Bounds on the magnetization curve of the spin-1/2 Heisenberg antiferromagnet on the bond-decorated lonsdaleite lattice, J = (1, 1/2)

Spins 1/2 sit on the infinite lonsdaleite lattice with an extra site on every bond. Its 3D cell has twelve sites (A1 to A4, B1 to B6, C1, C2), and B3(0,1,0) is B3 shifted by (0,1,0) cells. Each cell's 16 bonds form two symmetry classes:
class 1, J₁ = 1: A1–B1, A1–B2, A1–B3(0,1,0), A2–B1, A2–B2(1,0,0), A2–B3, A3–B4, A3–B5(−1,0,0), A3–B6, A4–B4, A4–B5, A4–B6(0,−1,0) (making sheets)
class 2, J₂ = 1/2: A1–C1, A2–C2, A3–C1, A4–C2(0,0,1) (making three-site paths)
H = Σ J Sᵢ·Sⱼ − h Σ Sᶻᵢ counts each bond once, with ħ = 1. Bound the ground-state energy per site e at every h ≥ 0, and the field h* at which all spins become polarized.

Decimal bounds and ranges are rounded outwards (lower ends down, upper ends up). Gaps and the trial energy's size come from the rounded bounds.

Let c₁, c₂ be the mean of ⟨S·S⟩ over each class, and m that of ⟨Sᶻ⟩, which by site letter is m = (1/3)m(A) + (1/2)m(B) + (1/6)m(C). Then e = c₁ + (1/6)c₂ − hm. A piece with total spin T has Tᶻ ≤ T, so any rising line under its levels, plotted against T, is an operator inequality in Tᶻ. Averaged over the piece's symmetry copies, it holds for these means in any state. S₁, S₂, … are a piece's spins as listed, and a sum of spins shares its letter with its quantum number.

The bond A1–B1 has levels −3/4, 1/4 at T = 0, 1, so c₁ ≥ max[−3/4, m(A) + m(B) − 3/4].
The bond A1–C1 likewise gives c₂ ≥ max[−3/4, m(A) + m(C) − 3/4].
(a) On the three-arm star {A1, B1, B2, B3(0,1,0)}, K = S₂+S₃+S₄ and T = S₁+K give S₁·K = (1/2)T(T+1) − (1/2)K(K+1) − 3/8. Its lowest level for each T is −3/4, −5/4, 3/4 at T = 0, 1, 2, and Tᶻ averages to m(A) + 3m(B). So
  3c₁ ≥ max[−5/4, 2m(A) + 6m(B) − 13/4].
(b) On the two-arm star {A1, B1, C1}, K = S₂+S₃ and T = S₁+K give S₁·K = (1/2)T(T+1) − (1/2)K(K+1) − 3/8. Its lowest level for each T is −1, 1/2 at T = 1/2, 3/2, and Tᶻ averages to m(A) + m(B) + m(C). So
  c₁ + c₂ ≥ max[−1, (3/2)m(A) + (3/2)m(B) + (3/2)m(C) − 7/4].
(c) On the four-arm star {A1, B1, B2, C1, B3(0,1,0)}, K = S₂+S₃+S₄+S₅ and T = S₁+K give S₁·K = (1/2)T(T+1) − (1/2)K(K+1) − 3/8. Its lowest level for each T is −1, −3/2, 1 at T = 1/2, 3/2, 5/2, and Tᶻ averages to m(A) + 3m(B) + m(C). So
  3c₁ + c₂ ≥ max[−3/2, (5/2)m(A) + (15/2)m(B) + (5/2)m(C) − 21/4].

Minimizing e under these, with c₁ ≤ 1/4, c₂ ≤ 1/4, |m(A)| ≤ 1/2, |m(B)| ≤ 1/2 and |m(C)| ≤ 1/2, gives a broken line:
h | optimal c₁, c₂ | optimal m(A), m(B), m(C) | e ≥
0 to 3/2 | −5/12, −1/4 | 0, 1/3, 7/18 | −11/24 − (25/108)h
3/2 to 26/9 | −5/12, −1/12 | 0, 1/3, 1/2 | −31/72 − (1/4)h
above 26/9 | 1/4, 1/4 | 1/2, 1/2, 1/2 | 7/24 − (1/2)h
As e is concave in h, and its slope is at least −1/2, only the corners need proof, each by a positive combination of the inequalities:
  h = 0: e = (1/2)c₁ + (1/6)(3c₁ + c₂) ≥ −5/24 − 1/4 = −11/24
  h = 3/2: e = (1/8)(c₁ − m(A) − m(B)) + (25/48)c₁ + (1/16)(3c₁ − 2m(A) − 6m(B)) + (1/12)(2c₁ + 2c₂ − 3m(A) − 3m(B) − 3m(C)) ≥ −3/32 − 125/576 − 13/64 − 7/24 = −29/36
  h = 26/9: e = (25/108)(−m(C)) + (17/36)(c₁ − m(A) − m(B)) + (13/108)(3c₁ − 2m(A) − 6m(B)) + (1/12)(2c₁ + 2c₂ − 3m(A) − 3m(B) − 3m(C)) ≥ −25/216 − 17/48 − 169/432 − 7/24 = −83/72

Trial states give upper bounds. In the cone state the spins have azimuth 0° at A1, 0° at A2, 0° at A3, 0° at A4, 180° at B1, 180° at B2, 180° at B3, 180° at B4, 180° at B5, 180° at B6, 180° at C1, 180° at C2 in every cell, and one polar angle θ. So e ≤ −(7/24) sin²θ + (7/24) cos²θ − (1/2)h cos θ, which is least at cos θ = (3/7)h, up to 1.
State 1 has all spins up: c₁ = 1/4, c₂ = 1/4 and m = 1/2, so e ≤ 7/24 − (1/2)h.

The pieces are added one at a time below. Gaps are relative to 0.291, the size of the trial energy at h = 0. The last column is what the inequalities allow once e is at most the trial energy, before that is rounded.
h | e ≥ from bonds | with (a) | with (b) | with (c) | e ≤ | gap | m over its saturated value
0 | −0.875 | −0.542 | −0.514 | −0.459 | −0.291 (cone) | 58% | ≤ 0.60
0.5 | −0.959 | −0.625 | −0.612 | −0.575 | −0.318 (cone) | 88% | ≤ 0.70
1 | −1.042 | −0.709 | −0.709 | −0.690 | −0.398 (cone) | 100% | ≤ 0.80
1.5 | −1.125 | −0.834 | −0.806 | −0.806 | −0.532 (cone) | 94% | 0.09 to 0.90
2 | −1.209 | −0.959 | −0.931 | −0.931 | −0.720 (cone) | 73% | 0.26 to 0.98
2.5 | −1.292 | −1.084 | −1.056 | −1.056 | −0.958 (state 1) | 34% | 0.40 to 1.00

Above h = 26/9 the lower bound equals the polarized state's energy, so h* ≤ 26/9. The cone is lower than that state up to h = 7/3. Small tilts εu, with u = 5, 5, 5, 5, −3, −3, −3, −3, −3, −3, −1, −1 on A1, A2, A3, A4, B1, B2, B3, B4, B5, B6, C1, C2, do better. As Σ(uᵢ − uⱼ)² is 768 and 144 by class, they change a cell's energy by ε²/2 times hΣSᵢuᵢ² − ΣJSᵢSⱼ(uᵢ − uⱼ)² = 78h − 210, which is negative for h < 35/13. So 2.692 ≤ h* ≤ 2.889.